A one-dimensional complex A₂BC with contact forces

The real line holds two bosons A of mass 1 and charge −1, one particle B of mass 1 and charge 1 and one particle C of mass 4 and charge 1. H = Σpᵢ²/2mᵢ + Σgᵢⱼδ(xᵢ − xⱼ) over six pairs (ħ = 1), with the charges' products g(AA) = 1, g(AB) = −1, g(AC) = −1 and g(BC) = 1. Is A₂BC stable, and where is the bottom E of its spectrum?

Decimal bounds, including those on the margin of stability, are rounded outwards (lower ones down, upper ones up). Percentages come from the printed bounds.

A pair of reduced mass μ has the cusp exp(−κ|x|), with κ = −μg: κ(AA) = −1 × 1/2 = −1/2, κ(AB) = 1 × 1/2 = 1/2, κ(AC) = 1 × 4/5 = 4/5 and κ(BC) = −1 × 4/5 = −4/5. So AB is bound at −½ × 1/2 × 1 = −1/4 and AC is bound at −½ × 4/5 × 1 = −2/5.

Hall–Post: the internal kinetic energy is the sum of the pairs' relative ones with weights (mᵢ + mⱼ)/7, and each weight divides that pair's energy. Dropping the AA and BC repulsion leaves E ≥ −2 × (1/4)/(2/7) − 2 × (2/5)/(5/7) = −287/100 = −2.8700.

Barta: E is at least the least Hψ/ψ of any positive ψ. The product ψ of the six cusps cancels every δ, and decays in each gap at the rate a = Σκ of the pairs spanning it. With vᵢ = −∂ᵢ ln ψ/mᵢ, the six orderings up to reflection have
ordering | a | v | Hψ/ψ = −Σ½mv²
AABC | 4/5, 13/5, 4/5 | −4/5, −9/5, 9/5, 1/5 | −8/25 − 81/50 − 81/50 − 2/25 = −91/25
AACB | 4/5, 13/5, 1/5 | −4/5, −9/5, 3/5, 1/5 | −8/25 − 81/50 − 18/25 − 1/50 = −67/25
ABAC | 4/5, 0, 4/5 | −4/5, 4/5, −4/5, 1/5 | −8/25 − 8/25 − 8/25 − 2/25 = −26/25
ABCA | 4/5, 0, 4/5 | −4/5, 4/5, −1/5, 4/5 | −8/25 − 8/25 − 2/25 − 8/25 = −26/25
ACAB | 4/5, 0, 1/5 | −4/5, 1/5, −1/5, 1/5 | −8/25 − 2/25 − 1/50 − 1/50 = −11/25
BAAC | 1/5, 0, 4/5 | −1/5, 1/5, −4/5, 1/5 | −1/50 − 1/50 − 8/25 − 2/25 = −11/25
The least value, in AABC, proves E ≥ −91/25 = −3.6400. The rate between AB and AC is 0, so ψ is not normalizable and is no trial state.

The v need not be a gradient. Squaring ∂ᵢ + mᵢvᵢ proves E ≥ −max Σ½mv² whenever the separation speeds of two neighbours, before and after their exchange, add up to at least −2g: −2 for AA, 2 for AB, 2 for AC and −2 for BC. The optimum rounds to this, with v reversed and negated in mirror images.
ordering | v | Σ½mv²
AABC | −0.01, −1.01, 1.03, 0 | 1.04055
AACB | −0.23, −1.23, 0.36, 0 | 1.0421
ABAC | −1.02, −0.34, −0.38, 0.44 | 1.0374
ABCA | −0.7, 0.7, −0.23, 0.95 | 1.04705
ACAB | −1.03, −0.07, 0.34, 0.94 | 1.03985
BAAC | −1.01, 0.31, −0.69, 0.35 | 1.04115
In ABCA, for instance, AB has 1.4 + 0.6 = 2 with BACA, BC has −0.93 − 0.93 = −1.86 with ACBA and CA has 1.18 + 0.82 = 2 with ABAC. Hence E ≥ −1.04705.

For an upper bound, let the rate in a gap depend freely on the two groups that it separates: a = 0.86 for A–ABC, 0.63 for B–A₂C, 1.2 for C–A₂B, 2.2 for A₂–BC and 0.56 for AB–AC.
ordering | probability, rounded to sum to 1 | v | Σ½mv² | contacts Σga
AABC | 0.0398 | −0.86, −1.34, 1, 0.3 | 1.948 | 0.86 − 2.2 + 1.2 = −0.14
AACB | 0.0757 | −0.86, −1.34, 0.3925, 0.63 | 1.774 | 0.86 − 2.2 + 0.63 = −0.71
ABAC | 0.1561 | −0.86, 0.3, −0.64, 0.3 | 0.7996 | −0.86 − 0.56 − 1.2 = −2.62
ABCA | 0.2179 | −0.86, 0.3, −0.075, 0.86 | 0.7959 | −0.86 + 0.56 − 0.86 = −1.16
ACAB | 0.2974 | −0.86, 0.075, −0.07, 0.63 | 0.5820 | −0.86 − 0.56 − 0.63 = −2.05
BAAC | 0.2131 | −0.63, 0.07, −0.64, 0.3 | 0.5857 | −0.63 + 0.56 − 1.2 = −1.27
The unrounded entries give E ≤ −0.7936, and sums of 3, 8 and 24 such functions, with identical particles told apart and then symmetrized, give −0.8121, −0.8290 and −0.8421 (1.5 s).

Against E ≤ −0.8421, relative gaps are 241% for Hall–Post, 332% for Barta and 24% for the unrounded v, whose bound is −1.0419 (20 ms). Dropping the AA repulsion lowers that to −1.340. Dropping the BC repulsion lowers that to −1.249. Uncertified, the optimum's multipliers (and the trial state) give probability 0.176 (0.283) to ACAB, 0.239 (0.201) to ABCA and 0.130 (0.176) to BAAC, the trial state's three likeliest orderings, while ⟨δ⟩ is 0.13 (0.22) for AA, 0.47 (0.42) for AB, 0.63 (0.62) for AC and under 0.01 (0.19) for BC.

The same bound on the fragments gives thresholds of −13/20 for AB + AC, at least −0.6348 for A + ABC, at least −0.6004 for B + A₂C, at least −0.4445 for C + A₂B and 0 for A₂ + BC. So A₂BC is stable, by at least 0.1921 and at most 0.3919, against AB + AC.